Stretching zero-point energy of (trifluoromethyl)arsine

Consider the 6 bonds of (trifluoromethyl)arsine (SMILES FC(F)(F)[AsH2]), leaving out all other motion: 1 is C–F (1.340 Å, a = 2.16 Å⁻¹); 2 and 3 are C–F (1.344 Å, a = 2.14 Å⁻¹); 4 is C–As (2.021 Å, a = 1.51 Å⁻¹); 5 and 6 are As–H (1.529 Å, a = 1.52 Å⁻¹). With Δrᵢ a bond's extension and aᵢ its Morse parameter, let xᵢ = aᵢΔrᵢ ∈ ℝ, pᵢ = −i∂/∂xᵢ and yᵢ = 1 − exp(−xᵢ). Wilson's kinetic matrix and B3LYP/def2-SVP force constants, rounded and without couplings under 0.4%, give symmetric matrices g and f. In cm⁻¹, H = p·gp + y·fy, with

p·gp = 10.7p₁² + 10.5(p₂² + p₃²) + 3.72p₄² + 39.2(p₅² + p₆²) − 3.9(p₁p₂ + p₁p₃ + p₂p₃) − 3.8p₁p₄ − 3.1(p₂p₄ + p₃p₄),
y·fy = 33200y₁² + 33600(y₂² + y₃²) + 25300y₄² + 30900(y₅² + y₆²) + 9100(y₁y₂ + y₁y₃ + y₂y₃) + 3600y₁y₄ + 320(y₁y₅ + y₁y₆) + 4000(y₂y₄ + y₃y₄) + 290(y₂y₅ + y₃y₆) − 460(y₄y₅ + y₄y₆) − 320y₅y₆.

Bound its lowest eigenvalue E. All claims are about this model, not about experiment.

Bounds, including any figure marked "at least", are rounded outwards (lower ones down, upper ones up); within lower bounds, ε and d·η/2 are rounded up, and the bonds' energies down. The percentages below come from the printed numbers.

Uncoupled, each bond would be a Morse oscillator with energy √(gᵢᵢfᵢᵢ) − gᵢᵢ/4, in all 593.345 + 2·591.345 + 305.853 + 2·1090.782 = 4263.452. Since |2gᵢⱼpᵢpⱼ| ≤ ε(gᵢᵢpᵢ² + gⱼⱼpⱼ²) for ε = |gᵢⱼ|/√(gᵢᵢgⱼⱼ), and likewise for f, paying for the cross terms leaves the shares (0.33, 0.381, 0.381, 0.2, 1, 1) of the gᵢᵢ and (0.653, 0.653, 0.653, 0.781, 0.975, 0.975) of the fᵢᵢ. So E ≥ 275.79 + 2·295.26 + 121.06 + 2·1076.93 = 3141.23, and with one quantum in bond 4 the next level is at least 3382.23.

Completing a square with any vector field F(x) gives p·gp ≥ div F − F·g⁻¹F. Take F = N(y − η) for a matrix N with diagonal d, so that div F = Σdᵢ(1 − yᵢ), and put η = f⁻¹d/2. What remains is a quadratic form, and

E ≥ tr N − d·η/2 whenever f − Nᵀg⁻¹N ⪰ 0.

For N = diag(408, 424.3, 424.3, 139.5, 1096.2, 1096.2) that matrix has the pivots 11500, 9230, 6110, 1140, 205, 9.95, and E ≥ 3588.5 − 22.64. The choice N = √(gf) makes the matrix vanish. Its trace is half the sum of the harmonic frequencies 483.0, 1094.9, 1202.8, 1204.5, 2195.5, 2206.9, which before their rounding is at least 4193.79. It has d = (573.05, 572.50, 572.50, 274.61, 1100.57, 1100.57) and η = (0.00646, 0.00644, 0.00644, 0.00427, 0.0179, 0.0179), whose unrounded values give d·η/2 ≤ 25.80.

From above, take the product of exp(−bᵢ(1 − mᵢ)xᵢ + bᵢyᵢ), with b = (55.7, 56.57, 56.57, 82.47, 28.08, 28.08) and means ⟨y⟩ = m = (0.00671, 0.00666, 0.00666, 0.00486, 0.0179, 0.0179). Its energy is 2119.71 (kinetic) + 2119.40 (variances) + 26.43 (m·fm). Ritz's method multiplies it by polynomials in y. Each distance below is to the best opposite bound, 4167.99 or 4168.37, relative to the anharmonic correction 25.80.

method | bound | distance | time
N diagonal | ≥ 3565.86 | 2340% | 40 ms
N on bonds that meet (24 entries) | ≥ 4161.3 | 27% | 50 ms
N full (36 entries) | ≥ 4167.99 | 1.5% | 20 ms
degree 0 (1 function) | ≤ 4265.6 | 378% | 40 ms
degree 2 (28 functions) | ≤ 4180.5 | 48% | 50 ms
degree 4 (210 functions) | ≤ 4170.1 | 8.2% | 70 ms
degree 6 (924 functions) | ≤ 4168.60 | 2.4% | 80 ms
degree 8 (3003 functions) | ≤ 4168.37 | 1.5% | 200 ms

Temple's inequality cannot start, since 3382.23 is 786 below the trial energy. So 4167.99 ≤ E ≤ 4168.37 for (trifluoromethyl)arsine, and the uncoupled value is too high by at least 95.

Forcing some entries of N to zero, and maximizing its trace again, shows what the 5 kinds of pair with the largest |NᵢⱼNⱼᵢ| are worth; the loss is the fall in the lower bound. Couplings are relative to the geometric mean of the diagonal, and the correlation of the y's is the Ritz state's.

pairs | bonds | in g | in f | correlation | loss
(1,4) | C–F, C–As | −0.301 | 0.062 | −0.183 | 140
(2,4) (3,4) | C–F, C–As | −0.248 | 0.069 | −0.160 | 160
(2,3) | C–F, C–F | −0.186 | 0.135 | −0.154 | 47
(1,2) (1,3) | C–F, C–F | −0.184 | 0.136 | −0.155 | 74
(5,6) | As–H, As–H | 0 | −0.005 | 0.003 | 5.6

For other masses, recalculate the full N, and the Ritz value at degree 8 with b and m adapted to the new g. A deuteron on bond 5 makes g₅₅ = 19.89 and 3856.24 ≤ E ≤ 3856.60.

Gaps and ratios use the printed bounds unless stated. Intermediate decimals and uncertified values are each rounded from full precision. The final lower bound is that of the full N, kept to eight decimals.